Moment hierarchy for the spin-1/2 Heisenberg model on the fluorite net

Spins 1/2 sit on the infinite fluorite net (eight- and four-coordinated sites). Its 3D cell has three sites (A, B1, B2), and B1(1,0,0) is B1 shifted by (1,0,0) cells. Each cell's eight bonds are equivalent, with J = 1: A–B1, A–B1(1,0,0), A–B1(0,1,0), A–B1(0,0,−1), A–B2, A–B2(0,1,0), A–B2(−1,1,0), A–B2(0,1,1).
H = Σ J Sᵢ·Sⱼ counts each bond once, with ħ = 1. Bound the ground-state energy per site, e.

Bounds and proved ranges are rounded outwards (lower ends down, upper ends up), and a tiny safety margin can shift even round values. Gaps and percentages come from the printed numbers.

Let c be the mean of ⟨S·S⟩ over the bonds. Then e = (8/3)c. Squares give a first bound. Their four-spin terms cancel by S×S = iS, and an unbonded pair is given its extreme S·S.
Let S be A's spin, and L the sum over B1, B1(1,0,0), B1(0,1,0), B1(0,0,−1), B2, B2(0,1,0), B2(−1,1,0), B2(0,1,1). For U = −5S − 0.5 L + iS×L and V = 2.5 + S·L,
  0 ≤ U†·U + V² = 25 + 18S·L + L².
On average S·L = 8c and L² ≤ 20, so 144c ≥ −45.
Multiplying by 1/54 gives e ≥ −0.8334.

Any state bounds e from above. These repeat a unit along the given cell vectors, perhaps with commuting or disjoint gates on top, so that interval arithmetic can evaluate them on the infinite lattice.
optimized unit | repeated by | e ≤
three unentangled spins | (1,0,0) (0,1,0) (0,0,1) | −0.6666
three spins with 8 commuting gates exp(−iθSᶻSᶻ), one a bond, in local axes | (1,0,0) (0,1,0) (0,0,1) | −0.7866
one 15-site cluster | (1,0,2) (1,−1,−1) (0,2,1) | −0.7388
one 15-site cluster joined by three 4-site and one 3-site gate | (1,0,2) (1,−1,−1) (0,2,1) | −0.7773

The matrix ⟨P†Q⟩ over any list of operators is positive semidefinite in every state. A ground state averaged over symmetries keeps its energy, so entries can be equated under translations and 48 point operations, and many vanish or coincide by spin symmetries and time reversal. Optimizing over the remaining entries, or moments, is a semidefinite program, whose dual certificate is verified in interval arithmetic. Lists are centred on A and B1, with 1 included, and reach is the sum of an operator's sites' distances from the centre, in bonds. For example, with A, B1, B2 as sites 0 to 2, the matrix's real part, summed over components, includes
P \ Q | S₀ | S₁ | S₂ | iS₀×S₁ | iS₀×S₂
S₀ | 3/4 | c | c | −c | −c
S₁ | c | 3/4 | ⟨S₁·S₂⟩ | c | 0
S₂ | c | ⟨S₁·S₂⟩ | 3/4 | 0 | c
iS₀×S₁ | −c | c | 0 | 3/8 − (1/2)c | (1/2)⟨S₁·S₂⟩
iS₀×S₂ | −c | 0 | c | (1/2)⟨S₁·S₂⟩ | 3/8 − (1/2)c

rung | operators added (how many at each centre) | moments | e ≥ | relative gap to −0.7866 | seconds
1 | Sᵢ to reach 1 (9+5) | 5 | −2.0001 | 154% | <0.1
2 | Sᵢ to reach 4 (111+133) | 67 | −2.0001 | 154% | 0.2
3 | Sᵢ·Sⱼ on bonds to reach 5 (104+92) | 142 | −1.2411 | 58% | 0.5
4 | Sᵢ×Sⱼ on bonds to reach 3 (32+32) | 181 | −0.8555 | 8.8% | 0.7
5 | rank-2 SᵢSⱼ on bonds to reach 5 (104+92) | 291 | −0.8555 | 8.8% | 1
6 | products of spins two steps apart to reach 2 (120+84) | 660 | −0.8105 | 3.0% | 2
7 | three-spin products to reach 2 (112+24) | 884 | −0.8102 | 3.0% | 3
8 | three-spin products to reach 3 (208+136) | 1099 | −0.8073 | 2.6% | 8
Rank 2 is the symmetric traceless part of the tensor product, and pairs two steps apart get all three products. Three-spin products live on connected triples, as Sᵢ(Sⱼ·Sₖ) and Sᵢ·(Sⱼ×Sₖ). The levels of an eight-arm star require 8c ≥ −2.5, but rungs 1, 2, 3, 4 and 5 have −6.000, −6.000, −3.723, −2.567 and −2.567. Rung 6 has −2.432.

Starting from rung 7's −0.8102, each group of operators is either dropped or extended by one shell, and the extensions' gains were used to choose rung 8:
operators | e ≥ if dropped | next reach (how many) | moments | e ≥ if extended
Sᵢ | −0.8276 | 5 (239+197) | 1249 | −0.8096
Sᵢ·Sⱼ on bonds | −0.8102 | 7 (224+224) | 1115 | −0.8102
Sᵢ×Sⱼ on bonds | −0.8228 | 5 (104+92) | 884 | −0.8085
rank-2 SᵢSⱼ on bonds | −0.8102 | 7 (224+224) | 1567 | −0.8102
products of spins two steps apart | −0.8238 | 4 (552+480) | 2116 | −0.8095
three-spin products | −0.8105 | 3 (208+136) | 1099 | −0.8073
Dropping Sᵢ costs most, 0.0174 or 74% of that rung's gap. Of the extensions that were run, that of three-spin products gains most, 0.0029 or 12% of that rung's gap. Adding Sᵢ·Sⱼ on bonds gained 0.759 at first, but none of that is lost by dropping them now.

Rung 8 raises the −0.8334 worked out above to −0.8073, with a separate certificate that isn't printed. So −0.8073 ≤ e ≤ −0.7866, which is 0.1200 to 0.1407 below the unentangled state's −0.6666. Quantum Monte Carlo on 1536 sites at temperature 1/40 gives an uncertified −0.7978 ± 0.0001, 46% of the way from the lower bound to the upper. Minimizing and maximizing a mean under rung 7 and e ≤ −0.7866 bounds it too.
symmetry-averaged mean | rung 8, uncertified | proved range
S·S on A–A(1,0,0) (2 steps) | 0.204 | 0.141 to 0.237
S·S on A–B2(1,0,0) (3 steps) | −0.212 | −0.253 to −0.138
S·S on A–B1(−1,0,0) (3 steps) | −0.208 | −0.256 to −0.122
S·S on A–A(1,1,1) (4 steps) | 0.198 | ≥ 0.045
S·S on A–A(1,1,0) (4 steps) | 0.194 | ≥ 0.069

At other values of the spin S, rung 7 and a state with commuting gates, its repeating unit and angles chosen afresh for each row, give these bounds, beside the rung's uncertified means, all divided by S²:
S | e/S² ≥ | e/S² ≤ | relative gap | c | S·S on A–A(1,0,0)
1 | −2.9426 | −2.8979 | 1.5% | −1.10 | 0.90
3/2 | −2.8469 | −2.8188 | 1.0% | −1.07 | 0.93
2 | −2.8003 | −2.7800 | 0.73% | −1.05 | 0.95
5/2 | −2.7728 | −2.7570 | 0.57% | −1.04 | 0.96
3 | −2.7546 | −2.7417 | 0.47% | −1.03 | 0.96